An electron in a nanocrystal of cubic symmetry with 32 facets

In nm, the crystal is cut out by x + y + z ≤ 5 and 2x + y ≤ 7, with their images under every permutation and sign change of x, y and z. Bound the lowest eigenvalue λ of the continuum −∇² with hard walls, and the confinement energy 38.1λ/m meV for an effective mass of m = 0.067 electron masses.

Bounds are rounded outwards (lower ones down, upper ones up). Gaps, percentages and energies in meV come from the printed bounds.

facet | copies | corners | area | distance from (0, 0, 0) | copies×area/distance
x + y + z = 5 | 8 | (3, 1, 1), (7/3, 7/3, 1/3), (1, 3, 1), (1/3, 7/3, 7/3), (1, 1, 3), (7/3, 1/3, 7/3) | 4√3 | 5√3/3 | 96/5
2x + y = 7 | 24 | (3, 1, −1), (7/3, 7/3, −1/3), (7/3, 7/3, 1/3), (3, 1, 1), (7/2, 0, 0) | 25√5/18 | 7√5/5 | 500/21

The volume is 160/3 + 700/9 = 1180/9, and a ball of that volume has a lower level (Faber–Krahn), so λ ≥ 0.9937. A trial state that is constant on scaled copies of the surface gives λ ≤ π²Σ(area/distance)/(3×volume) ≈ π²×43.010/(3×131.11), at most 1.080.

The section at height z or −z has the area S = 98/3 − 2z² for 0 ≤ z ≤ 1/3, 32 + 4z − 8z² for 1/3 ≤ z ≤ 1, 41 − 14z + z² for 1 ≤ z ≤ 7/3, 34 − 4z − 2z² for 7/3 ≤ z ≤ 3 and 196 − 112z + 16z² for 3 ≤ z ≤ 7/2. By Faber–Krahn in the plane it costs at least V = (2.4048255…)²π/S, so the lowest level of −f″ + Vf is a lower bound. With each slab's least V, integrate −f″ + Vf = 0.905f downwards from f(7/2) = 0:

down to z | largest S | V ≥ | −f′/f
3.4 | 0.1600 | 113 | 13.5
3.2 | 1.440 | 12.6 | 4.64
3 | 4.000 | 4.54 | 2.83
2.8 | 7.120 | 2.55 | 2.03
2.6 | 10.08 | 1.80 | 1.57
2.4 | 12.88 | 1.41 | 1.28
2.2 | 15.04 | 1.20 | 1.06
2 | 17.00 | 1.06 | 0.903
1.8 | 19.04 | 0.954 | 0.773
1.6 | 21.16 | 0.858 | 0.662
1.4 | 23.36 | 0.777 | 0.561
1.2 | 25.64 | 0.708 | 0.469
1 | 28.00 | 0.648 | 0.382
0.8 | 30.08 | 0.604 | 0.298
0.6 | 31.52 | 0.576 | 0.219
0.4 | 32.32 | 0.562 | 0.144
0.2 | 32.59 | 0.557 | 0.072
0 | 32.67 | 0.556 | 0.0017

With no node and f still growing at the middle, λ ≥ 0.905. Among states even under x → −x, y → −y and z → −z, Liu's Crouzeix–Raviart bound (12129 faces) puts the first two levels above 0.966 and 2.82. Given the second, Lehmann–Goerisch turns each Ritz upper bound into a lower one, here with polynomials on 120 tetrahedra:

degree | functions | lower | upper | gap/upper | time
2 | 154 | 1.004 | 1.028 | 2.3% | 20 ms
3 | 522 | 1.0123 | 1.0136 | 0.13% | 70 ms
4 | 1244 | 1.01275 | 1.01308 | 0.033% | 0.2 s
6 | 4230 | 1.012878 | 1.012932 | 0.0053% | 1.1 s

With 1.012878 ≤ λ ≤ 1.012932, the energy is 575.979 to 576.011 meV, of which Faber–Krahn proves 98% and the slices 89%. The lowest level that is odd under x → −x lies in [2.06595, 2.06688], by the same method, so it is 598.80 to 599.37 meV higher.